Anticommuting sets for eight Majorana fermions with five couplings

The γᵢ are Hermitian, with γᵢγⱼ + γⱼγᵢ = 2δᵢⱼ, and act on 16 states, of both fermion parities. A string is a Hermitian product such as iγ₁γ₂, and squares to 1. Enclose the lowest eigenvalue E₀ of
  (a) H = −3iγ₁γ₂ − 2iγ₁γ₄ + iγ₃γ₈ + 3γ₁γ₄γ₇γ₈ + 3γ₃γ₄γ₅γ₆
  (b) H = 2iγ₁γ₂ − iγ₁γ₄ + 2iγ₃γ₈ − 2γ₁γ₄γ₇γ₈ − γ₃γ₄γ₅γ₆
  (c) H = 2iγ₁γ₂ + 2iγ₁γ₄ + 2iγ₃γ₈ + γ₁γ₄γ₇γ₈ + 4γ₃γ₄γ₅γ₆

Bounds are rounded outwards (lower ones down, upper ones up). Percentages come from the rounded numbers as printed.

(a) Giving each term its own lowest eigenvalue, E₀ ≥ −12. These terms anticommute:
  iγ₁γ₂ with iγ₁γ₄, γ₁γ₄γ₇γ₈
  iγ₁γ₄ with γ₃γ₄γ₅γ₆
  iγ₃γ₈ with γ₁γ₄γ₇γ₈, γ₃γ₄γ₅γ₆
  γ₁γ₄γ₇γ₈ with γ₃γ₄γ₅γ₆
A sum Σ aP of mutually anticommuting strings squares to Σ a², so it is at least −√(Σ a²). Splitting the terms into such groups,
  −3iγ₁γ₂ − 2iγ₁γ₄ ≥ −√(9 + 4) = −√13
  3γ₃γ₄γ₅γ₆ + iγ₃γ₈ + 3γ₁γ₄γ₇γ₈ ≥ −√(9 + 1 + 9) = −√19
and E₀ ≥ −√13 − √19 ≥ −7.9645.

Putting a = ⟨P⟩ gives Σ⟨P⟩² ≤ 1 on any such set. These inequalities can be added with weights, even where the sets overlap. The weighted sets
  4 × {iγ₁γ₂, iγ₁γ₄}
  1 × {iγ₁γ₂, γ₁γ₄γ₇γ₈}
  5 × {iγ₃γ₈, γ₁γ₄γ₇γ₈, γ₃γ₄γ₅γ₆}
add up to 5⟨iγ₁γ₂⟩² + 4⟨iγ₁γ₄⟩² + 5⟨iγ₃γ₈⟩² + 6⟨γ₁γ₄γ₇γ₈⟩² + 5⟨γ₃γ₄γ₅γ₆⟩² ≤ 10. By Cauchy–Schwarz, with each squared coupling divided by its coefficient in that sum,
  ⟨H⟩² ≤ 10·(9/5 + 4/4 + 1/5 + 9/6 + 9/5) = 63,
so E₀ ≥ −3√7 ≥ −7.9373.

For an upper bound, start from the uniform mixture with iγ₁γ₂ = 1, γ₃γ₄γ₅γ₆ = −1. With c = cos θ and s = sin θ, U = exp(iθG/2) has U†PU = cP + i·sPG if P anticommutes with G. Apply U in turn for
  G = γ₂γ₄γ₇γ₈, c₁ = 15/17, s₁ = −8/17
  G = iγ₂γ₄, c₂ = 24/25, s₂ = 7/25
  G = γ₄γ₅γ₆γ₈, c₃ = 24/25, s₃ = 7/25
Only products of the fixed strings have nonzero means in the starting state, so ⟨iγ₁γ₂⟩ = c₁c₂ = 72/85, ⟨iγ₁γ₄⟩ = c₁s₂c₃ = 504/2125, ⟨iγ₃γ₈⟩ = −c₁c₂s₃ = −504/2125, ⟨γ₁γ₄γ₇γ₈⟩ = s₁c₂ = −192/425, ⟨γ₃γ₄γ₅γ₆⟩ = −c₁c₂c₃ = −1728/2125. This gives ⟨H⟩ = −3·(72/85) − 2·(504/2125) − 504/2125 + 3·(−192/425) + 3·(−1728/2125) ≤ −7.0475.

Hence −7.9373 ≤ E₀ ≤ −7.0475, a gap of 13% of the trial energy's depth below the spectrum's mean (at 0). Numerically (uncertified) E₀ ≈ −7.9281, so the upper bound has 99% of the slack.

(b) Term by term, E₀ ≥ −8. Grouping the terms,
  2iγ₁γ₂ − iγ₁γ₄ ≥ −√(4 + 1) = −√5
  −γ₃γ₄γ₅γ₆ + 2iγ₃γ₈ − 2γ₁γ₄γ₇γ₈ ≥ −√(1 + 4 + 4) = −3
and E₀ ≥ −3 − √5 ≥ −5.2361.

The weighted sets
  5 × {iγ₁γ₂, iγ₁γ₄}
  2 × {iγ₁γ₂, γ₁γ₄γ₇γ₈}
  8 × {iγ₃γ₈, γ₁γ₄γ₇γ₈, γ₃γ₄γ₅γ₆}
add up to 7⟨iγ₁γ₂⟩² + 5⟨iγ₁γ₄⟩² + 8⟨iγ₃γ₈⟩² + 10⟨γ₁γ₄γ₇γ₈⟩² + 8⟨γ₃γ₄γ₅γ₆⟩² ≤ 15. By Cauchy–Schwarz,
  ⟨H⟩² ≤ 15·(4/7 + 1/5 + 4/8 + 4/10 + 1/8) = 1509/56,
so E₀ ≥ −5.1910.

For an upper bound, start from the uniform mixture with iγ₁γ₂ = iγ₃γ₈ = −1. Apply U in turn for
  G = γ₁γ₃γ₄γ₇, c₁ = 15/17, s₁ = 8/17
  G = γ₄γ₅γ₆γ₈, c₂ = 15/17, s₂ = 8/17
  G = iγ₂γ₄, c₃ = 24/25, s₃ = −7/25
Then ⟨iγ₁γ₂⟩ = −c₁c₃ = −72/85, ⟨iγ₁γ₄⟩ = −c₁s₃ = 21/85, ⟨iγ₃γ₈⟩ = −c₁c₂ = −225/289, ⟨γ₁γ₄γ₇γ₈⟩ = s₁c₃ = 192/425, ⟨γ₃γ₄γ₅γ₆⟩ = c₁s₂c₃ = 576/1445. This gives ⟨H⟩ = 2·(−72/85) − 21/85 + 2·(−225/289) − 2·(192/425) − 576/1445 ≤ −4.8004.

Hence −5.1910 ≤ E₀ ≤ −4.8004, a gap of 8.1% of the trial energy's depth below the spectrum's mean (at 0). Numerically E₀ ≈ −5.0990, so the upper bound has 76% of the slack.

(c) Term by term, E₀ ≥ −11. Grouping the terms,
  2iγ₁γ₂ + 2iγ₁γ₄ ≥ −√(4 + 4) = −2√2
  4γ₃γ₄γ₅γ₆ + 2iγ₃γ₈ + γ₁γ₄γ₇γ₈ ≥ −√(16 + 4 + 1) = −√21
and E₀ ≥ −2√2 − √21 ≥ −7.4111.

The weighted sets
  2 × {iγ₁γ₂, iγ₁γ₄}
  1 × {iγ₁γ₄, γ₃γ₄γ₅γ₆}
  3 × {iγ₃γ₈, γ₁γ₄γ₇γ₈, γ₃γ₄γ₅γ₆}
add up to 2⟨iγ₁γ₂⟩² + 3⟨iγ₁γ₄⟩² + 3⟨iγ₃γ₈⟩² + 3⟨γ₁γ₄γ₇γ₈⟩² + 4⟨γ₃γ₄γ₅γ₆⟩² ≤ 6. By Cauchy–Schwarz,
  ⟨H⟩² ≤ 6·(4/2 + 4/3 + 4/3 + 1/3 + 16/4) = 54,
so E₀ ≥ −3√6 ≥ −7.3485.

For an upper bound, start from the uniform mixture with iγ₁γ₂ = γ₃γ₄γ₅γ₆ = −1. Apply U in turn for
  G = γ₄γ₅γ₆γ₈, c₁ = 15/17, s₁ = 8/17
  G = iγ₂γ₄, c₂ = 12/13, s₂ = 5/13
Then ⟨iγ₁γ₂⟩ = −c₂ = −12/13, ⟨iγ₁γ₄⟩ = −s₂ = −5/13, ⟨iγ₃γ₈⟩ = −s₁ = −8/17, ⟨γ₁γ₄γ₇γ₈⟩ = 0, ⟨γ₃γ₄γ₅γ₆⟩ = −c₁c₂ = −180/221. This gives ⟨H⟩ = 2·(−12/13) + 2·(−5/13) + 2·(−8/17) + 4·(−180/221) = −1506/221 ≤ −6.8144.

Hence −7.3485 ≤ E₀ ≤ −6.8144, a gap of 7.8% of the trial energy's depth below the spectrum's mean (at 0). Numerically E₀ ≈ −7.2096, so the upper bound has 74% of the slack.